Onsager's bound for 36 fermions with six internal states around a charge 36

In atomic units and in the continuum, 36 fermions of unit mass, each with six internal states, around a fixed charge 36 have H = Σ (pᵢ²/2 − 36/rᵢ) + Σ 1/rᵢⱼ, with 630 pairs. Bound the lowest energy E.

Final and intermediate bounds are rounded outwards (lower ones down, upper ones up), with their coefficients rounded in the safe direction. Gaps and percentages come from the printed numbers.

1. Bare shells. The repulsion is positive and can be dropped. The levels −648/n², with 6n² places each, fill as 6, 24, 6, so E ≥ −648·(6 + 24/4 + 6/9) = −8208.

2. Screened shells. Let v = δ/(e^(δr) − 1). Lowering the centrifugal 1/r² to v² + δv makes −36v solvable (Eckart), with levels −(36/n − nδ/2)²/2 for all ℓ < n. Once n²δ ≥ 72 a level counts as 0, which is higher. Their filled sum is at least
S = −3(36 − δ/2)² − 12(18 − δ)² = −7776 + 540δ − 51δ²/4, if δ ≥ 8, which unbinds n = 3 and leaves 6 of the 36 at zero energy.
A cloud with potential Q(1/r − v) turns p²/2 − 36/r into Q/36 of the screened operator plus 1 − Q/36 of the bare one, and each is filled separately.

3. One kernel for everything. The kernel w = 1/r − v has a positive Fourier transform (Mathieu's inequality), and w(0) = δ/2. So the w-energy of 36 unit charges and a central −Q, self-energies included, isn't negative: Σ 1/rᵢⱼ ≥ QΣ w(rᵢ) − (36 + Q²)δ/4. Here and below, the rows show the best Q from a scan of integers, and a few others.
Q = 18: E ≥ (1/2)S − (1/2)·8208 − (36/4 + 324/4)δ ≥ −7992 + 180δ − 6.375δ², at least −6722 for δ = 14.
Q = 24: E ≥ (2/3)S − (1/3)·8208 − (36/4 + 576/4)δ ≥ −7920 + 207δ − 8.5δ², at least −6660 for δ = 12.
Q = 36: E ≥ S − (36/4 + 1296/4)δ ≥ −7776 + 207δ − 12.75δ², at least −6936 for δ = 8.1.

4. Onsager's inequality. The kernel (1 − e^(−μr))/r < 1/r is positive definite, and completing its square about a potential u(r)/r with u(0) = 0 gives Σ 1/rᵢⱼ ≥ Σ u(rᵢ)/rᵢ − ½∫(u′² + u″²/μ²)dr − 18μ. For u = Q(1 − rv) the integral term is Q²(δ + δ³/(5μ²))(15 − π²)/36, and (15 − π²)/36 < 1/7. The best μ/δ is near (Q²/315)^(1/3).
Q = 18, μ = δ: E ≥ (1/2)S − (1/2)·8208 − (324/7 + 324/(35·1²) + 36·1/2)δ ≥ −7992 + 196.4δ − 6.375δ², at least −6481 for δ = 15.
Q = 27, μ = 1.3δ: E ≥ (3/4)S − (1/4)·8208 − (729/7 + 729/(35·1.3²) + 36·1.3/2)δ ≥ −7884 + 265.1δ − 9.563δ², at least −6047 for δ = 14.
Q = 36, μ = 1.6δ: E ≥ S − (1296/7 + 1296/(35·1.6²) + 36·1.6/2)δ ≥ −7776 + 311.5δ − 12.75δ², at least −5874 for δ = 12.

5. A trial state. For this bound, take the filling 1s⁶ 2p¹⁸ 2s⁶ 3d⁶, which needn't be the atom's own. Average over determinants and drop exchange. By Newton's theorem each pair repels by at most ⟨1/r⟩ of its later member, so each subshell sees a point charge Z* and can be hydrogenic. Within a nodeless one there is a further factor 1 − C(4n, 2n)/16ⁿ, at most 5/8 for 1s, 0.73 for 2p and 0.78 for 3d. Some combination of hydrogenic 1s and 2s is orthogonal to the 1s already chosen, and serves as 2s with energy at most −Z*²/8.
1s⁶: Z* = 36 − 2.5·5/8 = 34.4375, energy −6·34.4375²/2 ≤ −3557
2p¹⁸: Z* = 36 − 6 − 8.5·0.73 = 23.795, energy −18·23.795²/8 ≤ −1273
2s⁶: Z* = 36 − 24 − 2.5 = 9.5, energy −6·9.5²/8 ≤ −67
3d⁶: Z* = 36 − 30 − 2.5·0.78 = 4.05, energy −6·4.05²/18 ≤ −5.4
The sum is −4902.4, and rounding up, E ≤ −4902.

Result: −5874 ≤ E ≤ −4902. Relative to the trial state's total binding, 4902, the gaps are 67.4% (no repulsion), 35.9% (Onsager, one kernel) and 19.8% (Onsager). Screening with Q = 36 closes 70.6% of the first gap.

Uncertified slack: at Q = 36 and δ = 12 the true one-particle levels are 1s⁶ −450.0, 2s⁶ −18.0, 2p¹⁸ −8.8, with 6 left near zero. They sum to about −2966, against S ≈ −3132, so step 2 loses 166. A numerical mean field with exchange gives −5108, which is 206 below the trial bound. That leaves 600 of the gap 972 to Onsager's step and that estimate's own error.

Second case. 36 fermions of unit mass, each with six internal states, around a fixed charge 37 have H = Σ (pᵢ²/2 − 37/rᵢ) + Σ 1/rᵢⱼ, with 630 pairs.

1. Bare shells. The levels −1369/(2n²), with 6n² places each, fill as 6, 24, 6, so E ≥ −(1369/2)·(6 + 24/4 + 6/9) = −26011/3 ≥ −8671.

2. Screened shells. Their filled sum is at least
S = −3(37 − δ/2)² − 12(37/2 − δ)² = −8214 + 555δ − 51δ²/4, if δ ≥ 74/9, which unbinds n = 3 and leaves 6 of the 36 at zero energy.

3. Onsager's inequality. The kernel (1 − e^(−μr))/r < 1/r is positive definite, and completing its square about a potential u(r)/r with u(0) = 0 gives Σ 1/rᵢⱼ ≥ Σ u(rᵢ)/rᵢ − ½∫(u′² + u″²/μ²)dr − 18μ. The best μ/δ is near (Q²/315)^(1/3).
Q = 18, μ = δ: E ≥ (18/37)S − (19/37)·8671 − (324/7 + 324/(35·1²) + 36·1/2)δ ≥ −8449 + 196.4δ − 6.203δ², at least −6895 for δ = 16.
Q = 27, μ = 1.3δ: E ≥ (27/37)S − (10/37)·8671 − (729/7 + 729/(35·1.3²) + 36·1.3/2)δ ≥ −8338 + 265.1δ − 9.305δ², at least −6451 for δ = 14.
Q = 36, μ = 1.6δ: E ≥ (36/37)S − (1/37)·8671 − (1296/7 + 1296/(35·1.6²) + 36·1.6/2)δ ≥ −8227 + 311.5δ − 12.41δ², at least −6275 for δ = 13.
Q = 37, μ = 1.6δ: E ≥ S − (1369/7 + 1369/(35·1.6²) + 36·1.6/2)δ ≥ −8214 + 315.3δ − 12.75δ², at least −6267 for δ = 12.

4. A trial state.
1s⁶: Z* = 37 − 2.5·5/8 = 35.4375, energy −6·35.4375²/2 ≤ −3767
2p¹⁸: Z* = 37 − 6 − 8.5·0.73 = 24.795, energy −18·24.795²/8 ≤ −1383
2s⁶: Z* = 37 − 24 − 2.5 = 10.5, energy −6·10.5²/8 ≤ −82
3d⁶: Z* = 37 − 30 − 2.5·0.78 = 5.05, energy −6·5.05²/18 ≤ −8.5
The sum is −5240.5, and rounding up, E ≤ −5240.

Result: −6267 ≤ E ≤ −5240. Relative to the trial state's total binding, 5240, the gaps are 65.5% (no repulsion) and 19.6% (Onsager). Screening with Q = 37 closes 70.1% of the first gap.

Uncertified slack: at Q = 37 and δ = 12 the true one-particle levels are 1s⁶ −480.5, 2s⁶ −21.1, 2p¹⁸ −11.7, with 6 left near zero. They sum to about −3220, against S ≈ −3390, so step 2 loses 170. A numerical mean field with exchange gives −5462, which is 222 below the trial bound. That leaves 635 of the gap 1027 to Onsager's step and that estimate's own error.

Rescaling step 1 shows that a state with kinetic energy T has a nuclear attraction of at most 2√(8671T). In the state of energy E, T = −E ≥ 5240 by the virial theorem, and the repulsion is the attraction less 2T. That falls with T here, so ⟨Σ 1/rᵢⱼ⟩ ≤ 2√(8671·5240) − 2·5240 ≤ 3010.